Lehmann's bounds on two ¹A′ levels of LiHeH⁴⁺ (isosceles triangle with apex angle 120°, R = 1.25 bohr)

Two electrons move in the continuum around fixed nuclei: Li and H are each a distance R from He, at an angle of 120°, where R = 1.25. In atomic units Ĥ = h₁ + h₂ + 1/r₁₂, with h = −∇²/2 − 3/r_Li − 2/r_He − 1/r_H. Energies omit the nuclear repulsion, 2/1.25 + 6/1.25 + 3/2.165 ≈ 7.786. The point group is Cs, with Li at (0.75, 0, 0), He at (−0.46, −0.30, 0) and H at (−1.33, 0.60, 0). In the sector ¹A′ (totally symmetric), the levels are E₀ ≤ E₁ ≤ …, with each multiplet counted once. Enclose the lowest few together.

Energy bounds are rounded outwards (lower ones and ρ down, upper ones up), and certified gaps are rounded up. The height above E₀ and its percentage come from the printed bounds.

The states of h below −0.88 are counted by the eigenvalues above 1 of its Birman–Schwinger kernel. Expanding that in 1950 Sturmians, with a bound on the rest, shows that eigenvalue number 30 is at most 0.964, so there are only 29: 19×a′ + 10×a″. Gaussian orbitals |i⟩ approximate those, and 5×a′ + 2×a″ more allow for correlation. Bounds on their residuals prove h ≥ Σ eᵢ|i⟩⟨i| − 0.88(1 − P), where P projects on all 36. These are the main ones used below, with their radius about the centre of charge, their mean inverse distance from each kind of centre (which shows where they sit) and their e:

orbital | √⟨r²⟩ | ⟨1/r_Li⟩ | ⟨1/r_He⟩ | ⟨1/r_H⟩ | e
1a′ | 0.873 | 2.82 | 0.96 | 0.50 | −6.676
2a′ | 0.951 | 1.10 | 2.06 | 0.82 | −4.805
3a′ | 1.43 | 0.75 | 0.87 | 0.90 | −3.089
4a′ | 1.8 | 0.73 | 0.76 | 0.81 | −2.563
5a′ | 1.9 | 0.85 | 0.58 | 0.60 | −2.348
6a′ | 1.8 | 0.75 | 0.77 | 0.58 | −2.115

Without repulsion a configuration has its bare energy, the sum of its e. A state with an electron outside P is only known to lie above −6.676 − 0.88 = −7.556, a ceiling on every bound from these orbitals. Bazley's projection restores part of the repulsion: by Cauchy–Schwarz, 1/r₁₂ is at least the operator that is (Q r₁₂ Q)⁻¹ on a set Q of configurations and 0 elsewhere, so that replacement lowers every level.

Alone in Q, a configuration is lifted by 1/⟨r₁₂⟩, which is less than its true ⟨1/r₁₂⟩, while the others stay at their bare energies. The lowest few are:

sector | configuration | bare | ⟨r₁₂⟩ | bare + 1/⟨r₁₂⟩ | ⟨1/r₁₂⟩
¹A′ | (1a′)² | −6.676 − 6.676 = −13.352 | 0.7913 | −12.09 | 1.75
¹A′ | 1a′ 2a′ | −6.676 − 4.805 = −11.481 | 1.204 | −10.65 | 1.17
¹A′ | 1a′ 3a′ | −6.676 − 3.089 = −9.765 | 1.588 | −9.14 | 0.815
¹A′ | (2a′)² | −4.805 − 4.805 = −9.610 | 1.099 | −8.70 | 1.28
¹A′ | 1a′ 4a′ | −6.676 − 2.563 = −9.239 | 1.848 | −8.70 | 0.767
¹A′ | 1a′ 5a′ | −6.676 − 2.348 = −9.024 | 1.835 | −8.48 | 0.765
¹A′ | 1a′ 6a′ | −6.676 − 2.115 = −8.791 | 1.769 | −8.23 | 0.759

That projection supplies a ρ ≤ Eₙ. Take the lowest n Ritz functions ψ of K correlated Gaussians, with upper bounds λ and residuals r = (Ĥ − λ)ψ. If their matrix of (Ĥ − x)(Ĥ − ρ) has k negative eigenvalues, then at least k levels lie between x and ρ, so Eₙ₋ₖ > x. That is Lehmann's bound. Even with half its kinetic energy, h is certified to stay above −12.1. So with T the electrons' kinetic energy and any s > 0, Ĥ + c ≥ (T + s)/2 for c = 24.2 + s/2. Dividing the product by Ĥ + c gives a weighted bound, in which (ρ + c)μ takes the place of ‖r‖² when x is near λ, for a certified μ ≥ 2⟨r|(T + s)⁻¹|r⟩. For comparison, "one by one" estimates the gap from applying that to single functions from the top down, each taking as its ρ the better of the result for the level above and Bazley's bound on it.

¹A′ has 24·25/2 (a′⊗a′) + 12·13/2 (a″⊗a″) = 378 configurations. With Q made from the lowest orbitals:

orbitals | size of Q | E₀ ≥ | E₁ ≥ | E₂ ≥
1 | 1 | −12.089 | −11.481 | −9.765
2 | 3 | −12.050 | −10.563 | −9.765
3 | 6 | −12.048 | −10.558 | −9.239
4 | 7 | −12.045 | −10.558 | −9.239
6 | 16 | −12.014 | −10.525 | −9.125
9 | 31 | −12.009 | −10.514 | −9.117
13 | 55 | −12.006 | −10.513 | −9.100
29 | 245 | −11.994 | −10.500 | −9.093
32 | 308 | −11.957 | −10.465 | −9.086
36 | 378 | −11.904 | −10.430 | −9.071

Take n = 2, ρ = −9.071, s = 5 and c = 26.7. In brackets is each Ritz value's gap to its weighted lower bound, with both rounded outwards:

K | λ₀ | λ₁ | seconds
8 | −11.717 (1.087) | −10.205 (2.401) | 0.4
16 | −11.772 (0.332) | −10.288 (1.013) | 0.8
32 | −11.790 (0.067) | −10.320 (0.240) | 1.8
64 | −11.7944 (0.0093) | −10.327 (0.032) | 4.9
128 | −11.7950 (0.0013) | −10.3280 (0.0041) | 15
256 | −11.79509 (0.00016) | −10.32816 (0.00062) | 51

At K = 256, the certified gaps compare with the estimates from the matrix's diagonal alone:

level | ‖r‖²/(ρ − λ) | unweighted gap | μ(ρ + c)/(ρ − λ) | weighted gap | one by one
E₀ | 0.517/2.72409 ≈ 0.19 | 0.20 | 2.27×10⁻⁵·17.629/2.72409 ≈ 0.00015 | 0.00016 | 0.00025
E₁ | 0.603/1.25716 ≈ 0.48 | 0.48 | 4.39×10⁻⁵·17.629/1.25716 ≈ 0.00062 | 0.00062 | 0.00062

level | leading configurations (uncertified) | best enclosure | height above E₀
E₀ | (1a′)² 92%, 1a′ 2a′ 6% | [−11.79525, −11.79509] | —
E₁ | 1a′ 2a′ 90%, (1a′)² 5% | [−10.32878, −10.32816] | [1.46631, 1.46709] (±0.027%)